Nine protons and ten neutrons in the 0h11/2 shell with pairing and a quadrupole force: bounds on the lowest T = 1/2 level

Nine protons and ten neutrons occupy one j = 11/2 orbit, a finite basis of 24 states. In MeV,
H = −5 n₀ − 0.92 n₁ − 0.76 n₂ − 0.53 n₃ − 0.27 n₄ + 0.01 n₅ + 0.26 n₆ + 0.44 n₇ + 0.51 n₈ + 0.4 n₉ + 0.05 n₁₀ − 0.6 n₁₁,
where n_J counts the pairs of angular momentum J = 0, …, 11 (isospin 1 for even J, 0 for odd). The pair energies are those of a quadrupole–quadrupole attraction, rounded, with a further 4 MeV of attraction for J = 0. Bound E, the lowest of the 449 levels with isospin T = 1/2 and any total spin I.

Bounds are rounded outwards (lower ones down, upper ones up), and the certificate's collected terms down. Gaps and percentages come from the printed numbers.

⟨H⟩ depends only on the mean n_J ≥ 0, so minimizing it under any conditions that every state obeys bounds E from below. There are 19·18/2 = 171 pairs, so E ≥ 171·(−5) = −855. Written as a sum over pairs, T² fixes Y = n₀ + n₂ + n₄ + n₆ + n₈ + n₁₀ at T(T + 1)/2 + 3·19·17/8 = 243/2. These sum rules give −653.04, at n₀ = 243/2 and n₁ = 99/2.

The square of the rank-k multipole operator (k = 1, …, 11) can't be negative. Recoupled into pairs, it is G_k = 19 + 2 Σ R_k(J) n_J ≥ 0, with R_k(J) = −12(−1)^J{11/2 11/2 J; 11/2 11/2 k} (a 6j symbol). The isovector one (k ≥ 1) is G′_k = 57 + 2 (Σ_(J even) − 3 Σ_(J odd)) R_k(J) n_J ≥ 0. The five holes form pairs too. In a channel of w = 2J + 1 (singlet) or 3(2J + 1) (triplet) states, reordering the operators counts h_J = n_J + w(1 − 2·19/24) ≥ 0 of them, so n₀ ≥ 7/4, n₁ ≥ 7/4, n₂ ≥ 35/4, n₃ ≥ 49/12, n₄ ≥ 63/4, n₅ ≥ 77/12, n₆ ≥ 91/4, n₇ ≥ 35/4, n₈ ≥ 119/4, n₉ ≥ 133/12, n₁₀ ≥ 147/4 and n₁₁ ≥ 161/12. The SO(5) quasi-spin Casimir gives n₀ = [(19 − v)(11 − v)/4 + t(t + 1) − 3/4]/12 at seniority v and reduced isospin t. State counting allows (v, t) = (1, 1/2), (3, 3/2), (3, 1/2) and (5, 1/2), with n₀ = 15/4, 35/12, 8/3 and 7/4, so n₀ ≤ 15/4.

Of these 35 inequalities the minimum violates 21. Each step imposes the violated one that raises the bound most. Only the closest runners-up are named, and bounds come from the unrounded minima.
1. Imposing n₀ ≤ 15/4 gives E ≥ −153.78, at n₀ = 15/4, n₁ = 99/2 and n₂ = 471/4. In its place, G′₁₁ (which was −437) would give −167.55, G₃ (which was −306) would give −297.10 and G₁₁ (which was −140) would give −298.96.
2. G′₁₁ = 57 − (1352078 n₀ + 3432198 n₁ + 817190 n₂ + 1470942 n₃ + 245157 n₄ + 302841 n₅ + 33649 n₆ + 26565 n₇ + 1771 n₈ + 759 n₉ + 23 n₁₀ + 3 n₁₁)/676039 is −344 there. Imposing G′₁₁ ≥ 0 gives E ≥ −84.18, at n₀ = 15/4, n₂ ≈ 8.04, n₄ ≈ 109.71 and n₁₁ = 99/2. In its place, G₁ (which was −300) would give −104.40, G₃ (which was −196) would give −110.98 and n₈ ≥ 119/4 would give −116.00.
3. G′₁ = 57 − (286 n₀ − 834 n₁ + 262 n₂ − 714 n₃ + 206 n₄ − 498 n₅ + 118 n₆ − 186 n₇ − 2 n₈ + 222 n₉ − 154 n₁₀ + 726 n₁₁)/143 is −375 there. Imposing G′₁ ≥ 0 gives E ≥ −57.40, at n₀ = 15/4, n₂ ≈ 33.48, n₅ ≈ 20.14, n₁₀ ≈ 84.27 and n₁₁ ≈ 29.36. In its place, G₁₁ (which was −38) would give −62.89.
4. Imposing n₈ ≥ 119/4 gives E ≥ −40.70, at n₀ = 15/4, n₂ ≈ 32.21, n₅ ≈ 23.40, n₈ = 119/4, n₁₀ ≈ 55.79 and n₁₁ ≈ 26.10. In its place, G₄ (which was −41) would give −42.77.
5. G′₃ = 57 − (6006 n₀ − 14994 n₁ + 3198 n₂ − 3018 n₃ − 1058 n₄ + 7350 n₅ − 2730 n₆ + 5166 n₇ + 294 n₈ − 7074 n₉ + 2574 n₁₀ + 6534 n₁₁)/3003 is −150 there. Imposing G′₃ ≥ 0 gives E ≥ −30.64, at n₀ = 15/4, n₃ ≈ 16.64, n₄ ≈ 36.42, n₈ = 119/4, n₉ ≈ 8.73, n₁₀ ≈ 51.58 and n₁₁ ≈ 24.13. In its place, n₆ ≥ 91/4 would give −31.33.
6. G₄ = 19 + (6006 n₀ + 4326 n₁ + 1614 n₂ − 1058 n₃ − 2593 n₄ − 2345 n₅ − 525 n₆ + 1659 n₇ + 2373 n₈ + 333 n₉ − 2871 n₁₀ + 1089 n₁₁)/3003 is −26.9 there. Imposing G₄ ≥ 0 gives E ≥ −24.98, at n₀ = 15/4, n₂ ≈ 19.03, n₃ ≈ 10.74, n₄ ≈ 8.34, n₈ = 119/4, n₉ ≈ 21.24, n₁₀ ≈ 60.62 and n₁₁ ≈ 17.52. In its place, n₆ ≥ 91/4 would give −26.41.
7. Imposing n₇ ≥ 35/4 gives E ≥ −22.90, at n₀ = 15/4, n₂ ≈ 15.72, n₃ ≈ 9.79, n₄ ≈ 24.14, n₇ = 35/4, n₈ = 119/4, n₉ ≈ 16.66, n₁₀ ≈ 48.14 and n₁₁ ≈ 14.30. In its place, G′₅ (which was −57) would give −22.95.
8. G₆ = 19 + (4862 n₀ + 2006 n₁ − 1258 n₂ − 2210 n₃ − 425 n₄ + 1651 n₅ + 1203 n₆ − 1209 n₇ − 1335 n₈ + 1885 n₉ − 803 n₁₀ + 121 n₁₁)/2431 is −17.7 there. Imposing G₆ ≥ 0 gives E ≥ −20.39, at n₀ = 15/4, n₂ ≈ 21.45, n₃ ≈ 2.43, n₄ ≈ 34.21, n₅ ≈ 12.14, n₇ = 35/4, n₈ = 119/4, n₉ ≈ 20.13, n₁₀ ≈ 32.34 and n₁₁ ≈ 6.05. In its place, G′₇ (which was −31) would give −20.40.
9. G₇ = 19 − (461890 n₀ + 100130 n₁ − 204782 n₂ − 132430 n₃ + 127585 n₄ + 135185 n₅ − 114855 n₆ − 107031 n₇ + 182055 n₈ − 102985 n₉ + 27775 n₁₀ − 3025 n₁₁)/230945 is −8.3 there. Imposing G₇ ≥ 0 gives E ≥ −19.73, at n₀ = 15/4, n₂ ≈ 4.08, n₃ ≈ 14.00, n₄ ≈ 25.85, n₅ ≈ 5.91, n₆ ≈ 33.53, n₇ = 35/4, n₈ = 119/4, n₁₀ ≈ 24.53 and n₁₁ ≈ 20.84. In its place, G₁ (which was −43) would give −20.02.
10. G₁ = 19 − (286 n₀ + 278 n₁ + 262 n₂ + 238 n₃ + 206 n₄ + 166 n₅ + 118 n₆ + 62 n₇ − 2 n₈ − 74 n₉ − 154 n₁₀ − 242 n₁₁)/143 is −32.7 there. Imposing G₁ ≥ 0 gives E ≥ −18.98, at n₀ = 15/4, n₁ ≈ 2.10, n₂ ≈ 2.08, n₃ ≈ 11.98, n₄ ≈ 19.24, n₅ ≈ 2.74, n₆ ≈ 32.43, n₇ = 35/4, n₈ = 119/4, n₁₀ ≈ 34.24 and n₁₁ ≈ 23.93. In its place, n₁ ≥ 7/4 would give −19.11.
11. Imposing n₅ ≥ 77/12 gives E ≥ −18.67, at n₀ = 15/4, n₁ ≈ 2.14, n₂ ≈ 17.37, n₃ ≈ 3.07, n₄ ≈ 19.91, n₅ = 77/12, n₆ ≈ 8.16, n₇ = 35/4, n₈ = 119/4, n₉ ≈ 16.39, n₁₀ ≈ 42.56 and n₁₁ ≈ 12.73. In its place, n₉ ≥ 133/12 would give −18.77.
12. Imposing n₆ ≥ 91/4 gives E ≥ −17.24, at n₀ = 15/4, n₁ ≈ 3.16, n₂ ≈ 10.21, n₃ ≈ 4.81, n₄ ≈ 17.16, n₅ = 77/12, n₆ = 91/4, n₇ = 35/4, n₈ = 119/4, n₉ ≈ 8.29, n₁₀ ≈ 37.88 and n₁₁ ≈ 18.08. In its place, G₃ (which was −30) would give −17.33.
13. Imposing n₉ ≥ 133/12 gives E ≥ −16.33, at n₀ = 15/4, n₁ ≈ 2.59, n₂ ≈ 14.85, n₃ ≈ 4.44, n₄ ≈ 11.80, n₅ = 77/12, n₆ = 91/4, n₇ = 35/4, n₈ = 119/4, n₉ = 133/12, n₁₀ ≈ 38.60 and n₁₁ ≈ 16.21. In its place, G₅ (which was −1.1) would give −16.72.
14. G₃ = 19 − (6006 n₀ + 4998 n₁ + 3198 n₂ + 1006 n₃ − 1058 n₄ − 2450 n₅ − 2730 n₆ − 1722 n₇ + 294 n₈ + 2358 n₉ + 2574 n₁₀ − 2178 n₁₁)/3003 is −7.97 there. Imposing G₃ ≥ 0 gives E ≥ −14.17, at n₀ = 15/4, n₁ ≈ 2.94, n₂ ≈ 9.62, n₃ ≈ 4.07, n₄ ≈ 17.85, n₅ = 77/12, n₆ = 91/4, n₇ = 35/4, n₈ = 119/4, n₉ = 133/12, n₁₀ ≈ 37.78 and n₁₁ ≈ 16.24. In its place, G₅ (which was −3.5) would give −15.19.
15. Imposing n₃ ≥ 49/12 gives E ≥ −14.17, at n₀ = 15/4, n₁ ≈ 2.92, n₂ ≈ 9.63, n₃ = 49/12, n₄ ≈ 17.83, n₅ = 77/12, n₆ = 91/4, n₇ = 35/4, n₈ = 119/4, n₉ = 133/12, n₁₀ ≈ 37.79 and n₁₁ ≈ 16.24.
Now all 35 hold, and G′₁₁, G′₃, G₄, G₆ and G₇ are no longer tight. For a certificate, subtract the conditions with rounded multipliers, collect terms, and give all 171 pairs the lowest coefficient:
H ≥ H − 3.94 (15/4 − n₀) − 0.08776 G′₁ − 0.5269 h₈ − 0.8856 h₇ − 0.1711 G₁ − 0.3221 h₅ − 0.218 h₆ − 1.306 h₉ − 0.2742 G₃ − 0.05126 h₃ − 0.6491 (Y − 243/2)
≥ 95.76235 − 0.64298 n₀ − 0.64285 n₁ − 0.64282 n₂ − 0.64283 n₃ − 0.64281 n₄ − 0.64282 n₅ − 0.64277 n₆ − 0.64280 n₇ − 0.64278 n₈ − 0.64300 n₉ − 0.64285 n₁₀ − 0.64288 n₁₁
≥ 95.76235 − 171·0.64300 ≥ −14.20. The unrounded certificate, which isn't printed, proves the stronger −14.17.
Leaving out one group at a time, the linear program falls to −19.81 without the hole pairs, to −16.14 without seniority, to −15.91 without the odd-rank G_k and to −14.52 without the G′_k, and can spare the even-rank G_k.

Trial states in this sector bound E from above. The one of seniority 1, with n_J ≈ 3.75, 1.90, 9.06, 4.44, 16.30, 6.98, 23.55, 9.52, 30.80, 12.06, 38.04, 14.60, gives E ≤ −10.08. The best T = 1/2 vector in 783 determinants (0.2 s), with n_J ≈ 3.61, 2.02, 9.32, 4.56, 16.60, 6.91, 23.43, 9.23, 30.37, 11.71, 38.16, 15.07, gives E ≤ −10.64. The best vector's excess of 3.56 MeV over −14.20 comes from the certificate's terms (multiplier times value in the unrounded state), led by 1.306·0.622 for h₉ (23%), 0.08776·6.89 for G′₁ (17%), 3.94·0.135 for (15/4 − n₀) (15%), 0.8856·0.482 for h₇ (12%) and 0.5269·0.625 for h₈ (9%).

For O of the form a†a†a† (T1) or a†a†a (T2), the three-body terms of O†O + OO† ≥ 0 cancel, which leaves 61 matrix conditions on the n_J, of size ≤ 12. Step 15 violates 16, above all T2 at rank 7/2 and isospin 1/2. With all 61, a minimum (uncertified) has n_J ≈ 3.75, 2.11, 9.91, 4.95, 17.01, 6.76, 22.88, 8.75, 29.75, 11.08, 38.20, 15.84.
conditions | E ≥ | gap | time
sum rules | −653.04 | 6237% | <1 ms
linear program | −14.17 | 34% | 8 ms
+ T1 | −14.17 | 34% | 40 ms
+ T2 | −13.57 | 28% | 0.1 s
Gaps to the upper bound are shares of the 10.30 MeV of binding below −0.34, the mean energy of all T = 1/2 states. So −13.57 ≤ E ≤ −10.64 MeV, with the lower bound from the T2 row, whose own certificate isn't printed.

For 19 nucleons, each isospin has its own value of Y, and so its own two lower bounds and upper bound:
T | levels | linear program | + T1, T2 | E ≤
1/2 | 449 | −14.17 | −13.57 | −10.64
3/2 | 285 | −12.14 | −11.66 | −8.96
5/2 | 49 | −8.04 | −7.36 | −6.05
The best trial state has T = 1/2, but these figures don't exclude T = 3/2 as the lowest.